Bottom of the lowest band, from local energies, in a tetragonal lattice with space group P4/mmm

A particle in the infinite continuum has H = −∇² + V, where

V = 0.1 C₁ + 0.05 C₂ + 0.05 C₃
C₁ = cos z
C₂ = cos x + cos y
C₃ = cos x cos z + cos y cos z

The coordinates are the phases bᵢ·r of the cell's reciprocal basis, so ∇² = ∂x² + ∂y² + 0.25∂z², with energies in units of ħ²b₁²/2m. Reciprocal vectors G = (h, j, l) have integer entries, and |G|² = h² + j² + 0.25l². Bound the least energy E₀, which is measured from V's mean.

Bounds are rounded outwards (lower ones down, upper ones up). Percentages come from the printed numbers.

Term by term V ≥ −(0.1×1 + 0.05×2 + 0.05×2) = −0.3, and subdividing the cell proves V ≥ v = −0.101. To improve on E₀ ≥ −0.101, write H = (∇ + ∇S)†·(∇ + ∇S) + ε, with S real and periodic. Here ε = V + ∇²S − |∇S|² is the local energy of exp(−S). The first term is nonnegative and annihilates exp(−S), so min ε ≤ E₀ ≤ max ε (Barta).

Build S from C₁, C₂ and C₃. Each symmetrized wave C below has −∇²C = tC, so its coefficient in ∇Cᵢ·∇Cⱼ is that in CᵢCⱼ times (tᵢ + tⱼ − t)/2.

wave | t | size at most
C₁ | 0.25 | 1
C₂ | 1 | 2
C₃ | 1.25 | 2
C₄ = cos 2z | 1 | 1
C₅ = cos x cos y | 2 | 1
C₆ = cos x cos 2z + cos y cos 2z | 2 | 2
C₇ = cos x cos y cos z | 2.25 | 1
C₈ = cos x cos y cos 2z | 3 | 1
C₉ = cos 2x + cos 2y | 4 | 2
C₁₀ = cos 2x cos z + cos 2y cos z | 4.25 | 2
C₁₁ = cos 2x cos 2z + cos 2y cos 2z | 5 | 2

C₁² = 1/2 + (1/2) C₄, so |∇C₁|² = 1/8 − (1/8) C₄
C₁C₂ = C₃, so ∇C₁·∇C₂ = 0
C₁C₃ = (1/2) C₂ + (1/2) C₆, so ∇C₁·∇C₃ = (1/8) C₂ − (1/8) C₆
C₂² = 1 + 2 C₅ + (1/2) C₉, so |∇C₂|² = 1 − (1/2) C₉
C₂C₃ = C₁ + 2 C₇ + (1/2) C₁₀, so ∇C₂·∇C₃ = C₁ − (1/2) C₁₀
C₃² = 1/2 + (1/2) C₄ + C₅ + C₈ + (1/4) C₉ + (1/4) C₁₁, so |∇C₃|² = 5/8 + (3/8) C₄ + (1/4) C₅ − (1/4) C₈ − (3/16) C₉ − (5/16) C₁₁

For S = s₁C₁ + s₂C₂ + s₃C₃, ε has mean −0.125 s₁² − s₂² − 0.625 s₃², and its terms include C₁ times 0.1 − 0.25 s₁ − 2 s₂s₃, C₂ times 0.05 − s₂ − 0.25 s₁s₃ and C₃ times 0.05 − 1.25 s₃.

The coefficients 0.4, 0.05 and 0.04 would make ∇²S cancel V. Tuned for a term-by-term estimate, S = 0.38 C₁ + 0.046 C₂ + 0.04 C₃ gives
ε = −0.021166 + 0.00132 C₁ + 0.0002 C₂ + 0.01745 C₄ − 0.0004 C₅ + 0.0038 C₆ + 0.0004 C₈ + 0.001358 C₉ + 0.00184 C₁₀ + 0.0005 C₁₁.
The waves add up to at most 0.03497 in size, so E₀ ≥ −0.0562.

Tuned for the true minimum, S = 0.3 C₁ + 0.044 C₂ + 0.037 C₃ gives
ε = −0.014041625 + 0.021744 C₁ + 0.003225 C₂ + 0.00375 C₃ + 0.010736625 C₄ − 0.00034225 C₅ + 0.002775 C₆ + 0.00034225 C₈ + 0.0012246875 C₉ + 0.001628 C₁₀ + 0.0004278125 C₁₁.
At (π, π, π), ε ≈ −0.0295, and subdivision proves −0.0308 ≤ ε ≤ 0.045 everywhere.

Since min ε is concave in S, it can be maximized numerically, and then proved by subdivision. The listed waves join S in order of their terms' sizes in the last ε above. The shortfall is measured from the upper end of −0.02061655 ≤ E₀ ≤ −0.02061654, which Ritz's method and a Schur complement give in 873 fully symmetric functions (the ground state is positive, so it has that symmetry).

waves in S | rounded coefficients of C₁, C₂, C₃ | E₀ ≥ | relative shortfall | time
C₁, C₂ and C₃ | 0.30, 0.044, 0.037 | −0.0307 | 49% | 0.1 s
+ C₄, C₆ | 0.35, 0.045, 0.037 | −0.0237 | 15% | 0.7 s
+ C₉, C₁₀, C₁₁ | 0.36, 0.046, 0.038 | −0.0228 | 11% | 0.9 s
+ C₅, C₇, C₈ | 0.36, 0.046, 0.038 | −0.0226 | 9.6% | 0.4 s
+ 11 more from the previous row's ε | 0.37, 0.046, 0.039 | −0.020686 | 0.34% | 0.8 s
+ 22 more from the previous row's ε | 0.37, 0.046, 0.039 | −0.02061736 | 0.0040% | 1.5 s

Second-order perturbation theory gives −0.1²×(1/2)/0.25 − 0.05²×1/1 − 0.05²×(1/2)/1.25 ≈ −0.02350, which is provably too low, by about 14% of |E₀|.

Scale V by λ, and compare the first row's bound and relative shortfall with those of the Schur complement on the 5 functions of least t, which lowers λV among the rest to a floor proved afresh for each λ. Barta's bounds use the unrounded coefficients.

λ | E₀ at most | floor of λV | rounded coefficients in S | Barta | Schur
0.25 | −0.0014329060 | −0.0251 | 0.095, 0.012, 0.0100 | −0.00263 (84%) | −0.0014329090 (0.00021%)
1 | −0.02061654 | −0.101 | 0.30, 0.044, 0.037 | −0.0307 (49%) | −0.0206182 (0.0081%)
4 | −0.20190 | −0.401 | 0.73, 0.13, 0.11 | −0.228 (13%) | −0.20209 (0.094%)
16 | −1.192 | −1.61 | 1.6, 0.38, 0.30 | −1.226 (2.9%) | −1.208 (1.3%)

The Schur bound is the higher at each of these depths.